Bounds on the spin states of two spin-1 ions joined by a ligand at 90°

The cluster has six orbitals and eight electrons, with model parameters in eV:
- ions A and B: orbitals d₁ and d₂ at ε = −6; U = 6, J = 1
- ligand L: orbitals x and y at ε = −6; U = 4, J = 1.2
Each atom has Σ εᵢnᵢ + U Σ nᵢ↑nᵢ↓, plus Kanamori's (U − 5J/2)nᵢnⱼ − 2J Sᵢ·Sⱼ + J(c†ᵢ↑c†ᵢ↓cⱼ↓cⱼ↑ + h.c.) for each pair of its orbitals. The hopping −t Σσ (c†ᵢσ cⱼσ + h.c.) has t = 0.42 for A(d₁)–L(x), A(d₁)–L(y) and B(d₁)–L(y); t = −0.42 for B(d₁)–L(x).

E(S) is this finite model's lowest energy with total spin S, measured from −30 eV, the rounded minimum without hopping. Which spin is lowest, and how much of the Hilbert space does a proof need?

Bounds are rounded outwards (lower ones down, upper ones up, after a tiny safety margin that can shift even round values). Unless stated otherwise, differences and percentages come from the printed numbers, and those marked ≤ are rounded up.

Write n(s) for an atom with n electrons and spin s. The atomic multiplets used below are
- A and B: 1(1/2) at −6; 2(1) at −9; 2(0) at −7; 3(1/2) at −5
- L: 2(1) at −11.6; 2(0) at −9.2 and −6.8; 3(1/2) at −12; 4(0) at −12

Sort the states of spin S into classes by the multiplet on each atom, merging classes that differ by a symmetry of the bond pattern. If a state's parts have lengths xₖ, then ⟨H⟩ ≥ Σ fₖxₖ² − 2Σ τₖₗxₖxₗ, where fₖ is class k's atomic energy and τₖₗ, for l < k, is the norm of the hopping between two classes. So this comparison matrix's lowest eigenvalue bounds E(S) from below. H also conserves the parity of the electron count in each of {A(d₁), L(x), L(y), B(d₁)}, A(d₂) and B(d₂), so each parity sector can have its own matrix, and E(S) is at least the least of their bounds. Numerically a lowest state lies in (even, odd, odd) for S = 0, 1 and 2. There the matrix has eight classes for S = 0, eight classes for S = 1 and three classes for S = 2.

class | A L B | f | τ to earlier rows, S = 0 | τ to earlier rows, S = 1 | τ to earlier rows, S = 2 | x² at the bound, S = 2 | true weight
1 | 2(1) 4(0) 2(1) | 0 | – | – | – | 0.960 | 0.960
2 | 2(1) 4(0) 2(0) | 2 | no such state | – | no such state | – | –
3 | 2(0) 4(0) 2(0) | 4 | – | no such state | no such state | – | –
4 | 3(1/2) 3(1/2) 2(1) | 4 | 0.840 to 1 | 0.840 to 1, 0.594 to 2 | 0.840 to 1 | 0.040 | 0.040
5 | 3(1/2) 3(1/2) 2(0) | 6 | 0.840 to 3 | 0.594 to 2 | no such state | – | –
6 | 3(1/2) 4(0) 1(1/2) | 7 | 0.727 to 4, 0.420 to 5 | 0.727 to 4, 0.420 to 5 | no such state | – | –
7 | 3(1/2) 2(1) 3(1/2) | 8.4 | 0.420 to 4, 0.727 to 5 | 0.727 to 4, 0.594 to 5 | 0.840 to 4 | 0.0004 | 0.0004
8 | 3(1/2) 2(0) 3(1/2) | 10.8 | 0.727 to 4, 0.420 to 5 | 0.727 to 4, 0.420 to 5 | no such state | – | –
9 | 3(1/2) 2(0) 3(1/2) | 13.2 | 0.727 to 4, 0.420 to 5 | 0.727 to 4, 0.420 to 5 | no such state | – | –

With their entries unrounded, the matrices' lowest eigenvalues are at least −0.176760, −0.186354 and −0.172510. Next, keep all states below a cut in f. Alone they give an upper bound. Keeping their coupling to the rest, whose own block is replaced by floors from its comparison matrix, gives a lower bound. For S = 2 the cuts keep 1, 1, 9, 13 and 15 of 15 states. The last row is a verified diagonalization, and the others took 0.3 s in all.

method | E(0) | E(1) | E(2)
classes by charge alone | ≥ −0.35023 | ≥ −0.26570 | ≥ −0.17376
classes by multiplet | ≥ −0.17825 | ≥ −0.19470 | ≥ −0.17376
classes by multiplet and parity | ≥ −0.17676 | ≥ −0.18636 | ≥ −0.17251
cut at 1 eV | [−0.177, 0.001] | [−0.187, 0.001] | [−0.173, 0.001]
cut at 3 eV | [−0.177, 0.001] | [−0.187, 0.001] | [−0.173, 0.001]
cut at 6 eV | [−0.17469, −0.16923] | [−0.17226, −0.16923] | [−0.17251, −0.16923]
cut at 10 eV | [−0.17197, −0.17005] | [−0.17215, −0.17087] | [−0.17251, −0.17250]
cut at 16 eV | [−0.17197, −0.17196] | [−0.17215, −0.17214] | [−0.17251, −0.17250]
all states | [−0.171966, −0.171965] | [−0.172148, −0.172147] | [−0.172510, −0.172509]

For S = 2 the multiplet bound in the sector shown is tight to 10⁻⁶ eV before rounding. The ground state is a quintet, and the triplet is 0.361 to 0.363 meV higher. Given its upper bound, the rows down to the cut at 10 eV already exclude the other spins shown. Comparing the bounds by multiplet and parity with each other would wrongly favour S = 1. Successive intervals from S = 0 are in the ratio 1 : 1.99, where a Heisenberg coupling gives 1 : 2 and pure double exchange gives equal ones.

With every hopping scaled, the bound by multiplet and parity and a numerical eigenvector give these brackets.

factor | E(0) | E(1) | E(2) | width/|E(2)|
0.25 | [−0.01103, −0.01100] | [−0.01107, −0.01100] | [−0.01101, −0.01100] | ≤0.10%
0.5 | [−0.04413, −0.04381] | [−0.04473, −0.04382] | [−0.04385, −0.04384] | ≤0.03%
1.5 | [−0.399, −0.375] | [−0.446, −0.376] | [−0.37824, −0.37823] | ≤0.01%
2 | [−0.710, −0.644] | [−0.845, −0.646] | [−0.65053, −0.65052] | ≤0.01%